Two strictly correlated electrons in a row of two model atoms

On a continuous line, the density ρ is a sum of normalized peaks, with weights 0.5 for exp(−2|x|) and 1.5 for exp(−|x − 3|). Pairs at distance d repel with w = exp(−d/4). V is the least mean repulsion of any plan, a joint distribution of the two positions with density ρ.

Bounds on the repulsion are rounded outwards (lower ones down, upper ones up). Gaps come from the printed numbers.

Let N(x) be the mean number to the left of x. For falling, convex w, Seidl's plan is optimal (Colombo, De Pascale and Di Marino): draw t uniformly from (0, 1), and put the electrons where N(x) = t and t + 1. It keeps the count in every interval as steady as whole numbers allow. Here the electrons' territories meet at x = 2.60.

To bound its energy, cut t into K equal slices. Since w is convex, a pair's mean repulsion in a slice is at least w at its mean distance (Jensen), and at most the chord of w there, drawn across all distances that the positions' ranges allow (w at the least, if they are unbounded). For K = 5, with the chords from unrounded positions:
t | ranges of the positions | mean positions | repulsion ≥ | ≤
0 to 0.2 | −∞ to −0.19, 2.60 to 2.93 | −0.77, 2.77 | 0.412 | 0.498
0.2 to 0.4 | −0.19 to 0.26, 2.93 to 3.22 | 0.03, 3.07 | 0.467 | 0.470
0.4 to 0.6 | 0.26 to 1.19, 3.22 to 3.63 | 0.667, 3.413 | 0.503 | 0.511
0.6 to 0.8 | 1.19 to 2.10, 3.63 to 4.32 | 1.693, 3.936 | 0.570 | 0.582
0.8 to 1 | 2.10 to 2.60, 4.32 to ∞ | 2.367, 5.322 | 0.477 | 0.650

Averaging over the slices, with the last upper bound standing for V in gap/V:
K | V ≥ | V ≤ | gap/V | time
1 | 0.483 | 1.000 | 106% | <0.01 s
2 | 0.484 | 0.715 | 47% | <0.01 s
5 | 0.4858 | 0.5422 | 12% | 0.01 s
20 | 0.4882 | 0.4974 | 1.9% | 0.04 s
100 | 0.48887 | 0.49018 | 0.27% | 0.2 s
500 | 0.488981 | 0.489175 | 0.040% | 0.8 s

The dual certificate is the Kantorovich potential u, whose slope at x is the leftward force from the other electron when one is at x. With u(−∞) = 0, uncertified and from unrounded positions:
x | ρ | N(x) | the other | u′ | u
−1.5 | 0.033 | 0.021 | 2.6 | 0.089 | 0.359
−1 | 0.081 | 0.048 | 2.7 | 0.099 | 0.406
−0.5 | 0.21 | 0.115 | 2.8 | 0.109 | 0.458
0 | 0.54 | 0.287 | 3.1 | 0.117 | 0.515
0.5 | 0.25 | 0.470 | 3.3 | 0.123 | 0.574
1 | 0.17 | 0.568 | 3.6 | 0.132 | 0.638
1.5 | 0.19 | 0.655 | 3.8 | 0.142 | 0.706
2 | 0.29 | 0.771 | 4.2 | 0.145 | 0.778
2.5 | 0.46 | 0.953 | 5.8 | 0.110 | 0.846
3 | 0.75 | 1.249 | −0.1 | −0.116 | 0.812
3.5 | 0.46 | 1.545 | 0.9 | −0.129 | 0.752
4 | 0.28 | 1.724 | 1.8 | −0.145 | 0.682
4.5 | 0.17 | 1.833 | 2.2 | −0.141 | 0.610
5 | 0.10 | 1.898 | 2.4 | −0.130 | 0.543
5.5 | 0.062 | 1.938 | 2.5 | −0.117 | 0.481
6 | 0.037 | 1.963 | 2.5 | −0.105 | 0.426
6.5 | 0.023 | 1.977 | 2.6 | −0.093 | 0.376
7 | 0.014 | 1.986 | 2.6 | −0.083 | 0.332

Moving the peaks, with their shapes fixed (K = 200):
centres | V ≥ | V ≤
0, 1.5 | 0.58677 | 0.58743
0, 2.25 | 0.53543 | 0.53607
0, 4.5 | 0.41571 | 0.41618
0, 6 | 0.36471 | 0.36512